Ground-state bootstrap of a soft mode with two components

On the whole of ℝ², with ħ = 1, H = ½(p_x² + p_y²) + V and
  V = −(x² + y²) + 0.25(x² + y²)² + 0.5x²y² − 0.5(x³ − 3xy²) − 0.5x.
Bound the ground energy E₀ on both sides.

Bounds, including derived ones, are rounded outwards (lower ones down, upper ones up). Widths, growth factors and percentages come from the printed numbers, and keep two significant digits.

Expanded, V = 0.25x⁴ + x²y² + 0.25y⁴ − 0.5x³ + 1.5xy² − x² − y² − 0.5x. The ground state is invariant under y → −y. The partial derivatives of V are
  V_x = x³ + 2xy² − 1.5x² + 1.5y² − 2x − 0.5
  V_y = 2x²y + y³ + 3xy − 2y
Stationarity, ⟨[H, O]⟩ = 0, gives
  O = xp_x: ⟨p_x²⟩ = ⟨x⁴⟩ + 2⟨x²y²⟩ − 1.5⟨x³⟩ + 1.5⟨xy²⟩ − 2⟨x²⟩ − 0.5⟨x⟩
  O = yp_y: ⟨p_y²⟩ = 2⟨x²y²⟩ + ⟨y⁴⟩ + 3⟨xy²⟩ − 2⟨y²⟩
  O = p_x: ⟨x³⟩ + 2⟨xy²⟩ − 1.5⟨x²⟩ + 1.5⟨y²⟩ − 2⟨x⟩ − 0.5 = 0
So E₀ = ⟨ε⟩, with ε = 0.75x⁴ + 3x²y² + 0.75y⁴ − 1.25x³ + 3.75xy² − 2x² − 2y² − 0.75x.

Every state has ⟨O†O⟩ ≥ 0, and the ground state also has ⟨O†[H, O]⟩ ≥ 0, as O cannot lower its energy. For O = ∂_x + W, with a polynomial W, these are ⟨P⟩ ≥ 0 and ⟨N⟩ ≥ 0, where
  P = xV_x + W² − W_x, N = ½V_xx − 2WV_x + 0.5|∇W|², and likewise in the other variables.

From below:
  O = ∂_x − 2.4 + 0.1x + 0.4x² + 0.7y²: P₁ = 1.16x⁴ + 2.56x²y² + 0.49y⁴ − 1.42x³ + 1.64xy² − 3.91x² − 3.36y² − 1.78x + 5.66
  O = ∂_y + 1.1y + 1.2xy: P₂ = 3.44x²y² + y⁴ + 5.64xy² − 0.79y² − 1.2x − 1.1
  ε − 0.5P₁ − 0.5P₂ = 0.17x⁴ + 0.005y⁴ − 0.54x³ + 0.11xy² − 0.045x² + 0.075y² + 0.74x − 2.28
This equals −2.65 + Σ vᵀGv, where the positive pivots of G's Gaussian elimination show that it is a sum of squares:
  v = (y², x², x, 1), G = [0.005, −0.0175, 0.03, 0.0205; −0.0175, 0.17, −0.27, −0.24; 0.03, −0.27, 0.435, 0.37; 0.0205, −0.24, 0.37, 0.37], pivots ≈ 0.0050, 0.11, 0.0047, 0.011
  v = (xy, y), G = [0.035, 0.025; 0.025, 0.034], pivots ≈ 0.035, 0.016
Hence E₀ ≥ −2.65.

From above:
  O = ∂_x + 2.2x: N₃ = −4.4x⁴ − 8.8x²y² + 6.6x³ − 6.6xy² + 10.3x² + y² + 0.7x + 1.42
  O = ∂_y + 1.2y: N₄ = −4.8x²y² − 2.4y⁴ − 7.2xy² + x² + 6.3y² + 1.5x − 0.28
  −ε − 0.2N₃ − 0.34N₄ + 0.02V_x = 0.13x⁴ + 0.392x²y² + 0.066y⁴ − 0.05x³ + 0.058xy² − 0.43x² − 0.312y² + 0.06x − 0.1988
This equals −0.7 + Σ vᵀGv:
  v = (y², x², x, 1), G = [0.066, 0.086, −0.01, −0.1645; 0.086, 0.13, −0.025, −0.23; −0.01, −0.025, 0.03, 0.03; −0.1645, −0.23, 0.03, 0.5012], pivots ≈ 0.066, 0.018, 0.020, 0.076
  v = (xy, y), G = [0.22, 0.039; 0.039, 0.017], pivots ≈ 0.22, 0.010
Hence E₀ ≤ 0.7.

Give weight 1 to x and y and weight 2 to each momentum. Both conditions, for all O up to a total weight, and stationarity, for products of two such O, form a semidefinite program in the moments. Its least and greatest ⟨H⟩ bound E₀, and its duals are checked exactly. The width between the bounds is relative to the zero-point energy, E₀ − min V ≈ 3.30.

constraints | free moments | lower | upper | width | seconds
⟨V⟩ with position moments only | 8 | −5.5785 | none | — | 0.02
weight 2, without ⟨O†[H, O]⟩ ≥ 0 | 7 | −2.56 | none | — | 0.02
weight 2 (8 operators) | 10 | −2.56 | 0.50 | 0.93 | 0.04
weight 3 (16 operators) | 20 | −2.298 | 0.18 | 0.75 | 0.07
weight 4 (30 operators) | 30 | −2.28242 | −0.07 | 0.67 | 0.2
weight 5 (50 operators) | 48 | −2.2822301 | −2.282149 | 2.5×10⁻⁵ | 0.9
weight 6 (80 operators) | 65 | −2.28222730 | −2.28222719 | 3.3×10⁻⁸ | 3

Trial states give E₀ ≤ −2.256 (Hartree product) and E₀ ≤ −2.28222726 (44 oscillator states a variable). The bootstrap's upper bound passes the first at weight 5.

With constraints left out at weight 5, each bound's distance from the opposite end of the best interval, [−2.28222730, −2.28222726], grows by the factor in brackets:

restriction | lower | upper
no O above weight 2 mixes variables | −2.28242 (×68) | 0.03 (×30000)
⟨O†O⟩ only without momenta | −2.282246 (×6.6) | −1.46 (×11000)
⟨O†[H, O]⟩ ≥ 0 only to weight 4, stationarity kept | −2.28242 (×68) | −0.07 (×28000)
⟨O†O⟩ only to weight 4 | −2.282241 (×4.8) | −2.08 (×2600)
no O of weight 5 acts on x | −2.282284 (×20) | −0.37 (×24000)

The same constraints bound other means. The further columns are uncertified.

mean of | certified at weight 5 | a loose optimum at weight 2, without ⟨O†[H, O]⟩ ≥ 0 | Hartree product state
x | [2.14284, 2.14297] | 0.85 | 2.15
x² | [4.81434, 4.81459] | 3.11 | 4.84
y² | [0.13719, 0.13729] | 1.36 | 0.13
x²y² | [0.61792, 0.61798] | 1.10 | 0.64
x⁴ | [27.0841, 27.0857] | 15.82 | 27.24
p_x² | [1.19167, 1.19187] | 0.42 | 1.22

The variance of y is at least 0.137, so the dipole sum rule makes its polarizability at least 4 × 0.137² ≥ 0.075. A Gaussian with variances 0.2 and 0.13, centred at (2.2, 0), gives E₀ ≤ −2.2321, above the best upper bound by 1.5% of the zero-point energy. The harmonic approximation min V + ½Σω, with min V ≈ −5.578 and ω ≈ 2.87, 4.11, gives −2.088, which is provably too high.